Frustrating spins 1 and 3/2 on a 6-site fragment of the kagome lattice

Sites 1, 3, 5, 6 have spin s = 1; sites 2, 4 have spin s = 3/2. H = Σ J Sᵢ·Sⱼ over 6 bonds:
J = 1 on 1–2, 2–3, 3–4, 4–5, 5–6
J = x on 4–6
As x rises from 0, bound the first point x* at which the ground state's total spin changes.

Bounds are rounded outwards (lower ones down, upper ones up), and the intercepts and slopes of the states' lines are rounded up. Percentages come from the printed bounds.

Write H = A + xB. For x ≤ 0, Lieb–Mattis applies to the sublattices {1,3,5} and {2,4,6}, of spins 3×1 = 3 and 2×3/2 + 1 = 4, so S = 1. Let E be the lowest energy with S = 1, and F that of the other 7 sectors. Certified diagonalization (<0.1 s) gives, at x = 0:
S | multiplets | energy ≥ | slope ⟨B⟩ ≤
0 | 18 | −8.755 | −0.165
1 | 46 | −9.627 | 1.375
2 | 56 | −8.609 | 1.386
3 | 48 | −6.794 | 1.387
4 | 31 | −4.384 | 1.365
The 3 sectors left out have energy ≥ −1.322.

Split B into solvable pieces:
  S₄·S₆ ≥ −1×(3/2 + 1) = −2.5
So B ≥ −2.5. By Weyl, F ≥ −8.755 − 2.5x while E's state at x = 0 gives E ≤ −9.626 + 1.375x, so x* ≥ 0.871/3.875 ≥ 0.224.

E and F are concave, so they lie above their chords and below their states' lines ⟨A⟩ + x⟨B⟩. The spin holds while one of E's lines is under F's chords, and has changed once one of F's lines is under E's chords. A coarse scan first finds the spin changed at x = 0.5, so start there.
x = 0.5: E ≥ −8.994 with line −9.513 + 1.041x, and F ≥ −9.093 (S = 0) with line −8.607 − 0.971x.
  −9.513 + 1.041x minus F's chord is −0.758 at 0 and 0.1005 at 0.5, so x* ≥ 0.5×0.758/0.8585 ≥ 0.441.
  −8.607 − 0.971x minus E's chord is 1.02 at 0 and −0.0985 at 0.5, so x* ≤ 0.5×1.02/1.1185 ≤ 0.456.
x = 0.45: E ≥ −9.0473 with line −9.552 + 1.1218x, and F ≥ −9.0451 (S = 0) with line −8.6235 − 0.9366x.
  [0, 0.45] is safe: at worst, at 0.45, −9.047 < −9.046.
  −9.552 + 1.1218x minus F's chord is −0.00209 at 0.45 and 0.1019 at 0.5, so x* ≥ 0.45 + 0.05×0.00209/0.10399 ≥ 0.4510.
  −8.6235 − 0.9366x minus E's chord is 0.00233 at 0.45 and −0.0978 at 0.5, so x* ≤ 0.45 + 0.05×0.00233/0.10013 ≤ 0.4512.

So 0.4510 ≤ x* ≤ 0.4512. The width is 0.044% of the lower end, and Weyl's bound reached 50% of that end. To first order in x, S = 0 would cross at (−8.755 + 9.627)/(1.375 + 0.165) ≈ 0.566. Classical spins start to cant near 0.400. Further diagonalization finds a ground state with S = 0 at x = 0.453, 0.5, 1 and 1.5; S = 1 at x = 2, 3, 5 and 10.